An electron in a layer with a Coulomb-like wall potential and an electric field: Temple and Lehmann bounds

In effective atomic units, H = −½ d²/dz² − 1/z + z acts in the 1D continuum region 0 < z < 3, with ψ = 0 on both walls. The electric force is 1, towards the left wall. Enclose E, the lowest level.

Bounds, including intermediate ones, are rounded outwards (lower ones down, upper ones up). Gaps and percentages come from the printed numbers.

If E < ρ ≤ E₂, the second level, then (H − E)(H − ρ) ≥ 0. That gives Temple's E ≥ ⟨H⟩ − variance/(ρ − ⟨H⟩) whenever ⟨H⟩ < ρ. The term z is at least 0. Removing the wall at z = 3 lowers every level, to the Coulomb level n = 2, so E₂ ≥ −1²/(2·2²) = −0.1250. A share 0.48 of the kinetic energy holds −1/z above its level n = 1, −0.5/0.48. The other 0.52 sees the empty cavity, whose second level exceeds 2.193, so E₂ ≥ 0.52·2.193 − 0.5/0.48 ≥ 0.09869. The tangent 1/z ≤ (1/8)/z² + 2 turns the empty cavity's Bessel order 1/2 into 0. That function's second positive zero exceeds 5.52, so E₂ ≥ 5.52²/18 − 2 = −0.3072. For a higher floor, a polynomial with one node whose local energy Hψ/ψ is proved to exceed 2.7 shows that E₂ does too. Take ρ = 2.7.

Put z = 3x and write ψ = f(x). On 0 < x < 1,
  Hf = [−x f″ − (6 − 54x²)f]/(18x).
The measure is dx, and f needs f(0) = 0 and f(1) = 0. The first three basis functions are
  f₁ = x − x²,  Hf₁ = −2/9 + (1/3)x + 3x² − 3x³
  f₂ = x² − x³,  Hf₂ = −1/9 + (1/3)x² + 3x³ − 3x⁴
  f₃ = x³ − x⁴,  Hf₃ = −(1/3)x + (1/3)x² + (1/3)x³ + 3x⁴ − 3x⁵
i, j | ⟨fᵢ, fⱼ⟩ | ⟨fᵢ, Hfⱼ⟩ | ⟨Hfᵢ, Hfⱼ⟩
1, 1 | 1/30 | 11/270 | 493/5670
1, 2 | 1/60 | 101/3780 | 517/7560
2, 2 | 1/105 | 149/7560 | 97/1620
1, 3 | 1/105 | 1/56 | 83/1620
2, 3 | 1/168 | 1/70 | 1133/22680
3, 3 | 1/252 | 1/90 | 961/20790

Alone, f₁ has ⟨H⟩ = 11/9 ≈ 1.2222 and variance 1.11464. Subtracting 1.11464/1.4778 ≈ 0.7543 gives E ≥ 0.467.
The 2×2 secular equation 189ε² − 735ε + 424 = 0 has roots 0.70450 and 3.1844 (rounded up), so E ≤ 0.70450. Lehmann's vector, which maximizes the Temple bound, is near
  f = 2f₁ − f₂ = 2x − 3x² + x³,
  Hf = −1/3 + (2/3)x + (17/3)x² − 9x³ + 3x⁴,
with ⟨H⟩ = 191/192 ≈ 0.9948 and variance 0.7708. Subtracting 0.7708/1.705 ≈ 0.4521 gives E ≥ 0.542.
The 3×3 secular equation 108ε³ − 1032ε² + 2404ε − 1075 = 0 has roots 0.58517, 2.7226 and 6.2479 (rounded up), so E ≤ 0.58517. Lehmann's vector is near
  f = 7f₁ − 12f₂ + 6f₃ = 7x − 19x² + 18x³ − 6x⁴,
  Hf = −2/9 + (1/3)x + 19x² − 55x³ + 54x⁴ − 18x⁵,
with ⟨H⟩ = 356/549 ≈ 0.64845 and variance 0.15770. Subtracting 0.15770/2.0516 ≈ 0.07687 gives E ≥ 0.5715.

More polynomials close the gap, which is given relative to Δ = E₂ − E ≈ 2.12:
functions | Ritz upper | Temple with Ritz's vector | Lehmann lower | gap/Δ | seconds
1 | 1.23 | 0.46 | 0.46 | 0.36 | 0.002
2 | 0.71 | 0.36 | 0.54 | 0.080 | 0.002
3 | 0.586 | 0.557 | 0.572 | 0.0066 | 0.004
4 | 0.5820 | 0.5697 | 0.5807 | 6.1e-4 | 0.004
6 | 0.58135 | 0.58109 | 0.58124 | 5.2e-5 | 0.006
8 | 0.58133999 | 0.58133787 | 0.58133920 | 3.7e-7 | 0.009
11 | 0.581339959298 | 0.581339959157 | 0.581339959256 | 2.0e-11 | 0.02

The lower bound that each floor gives, with three functions:
floor | ρ | Lehmann
free atom | −0.125 | no bound
shared kinetic energy | 0.09869 | no bound
inverse-square tangent | −0.3072 | no bound
local energy | 2.7 | 0.5721
At ρ = 2.7, raising the lower bound from 0.572 to 0.581339959256 closes 67% of the 3-function gap.

The lowest level of H + gz is concave in g, with slope ⟨z⟩. Local-energy bounds put it above 0.590246 at g = 0.01, above 0.572415 at g = −0.01 and below 0.581340 at g = 0. The two chords give 0.8906 ≤ ⟨z⟩ ≤ 0.8925.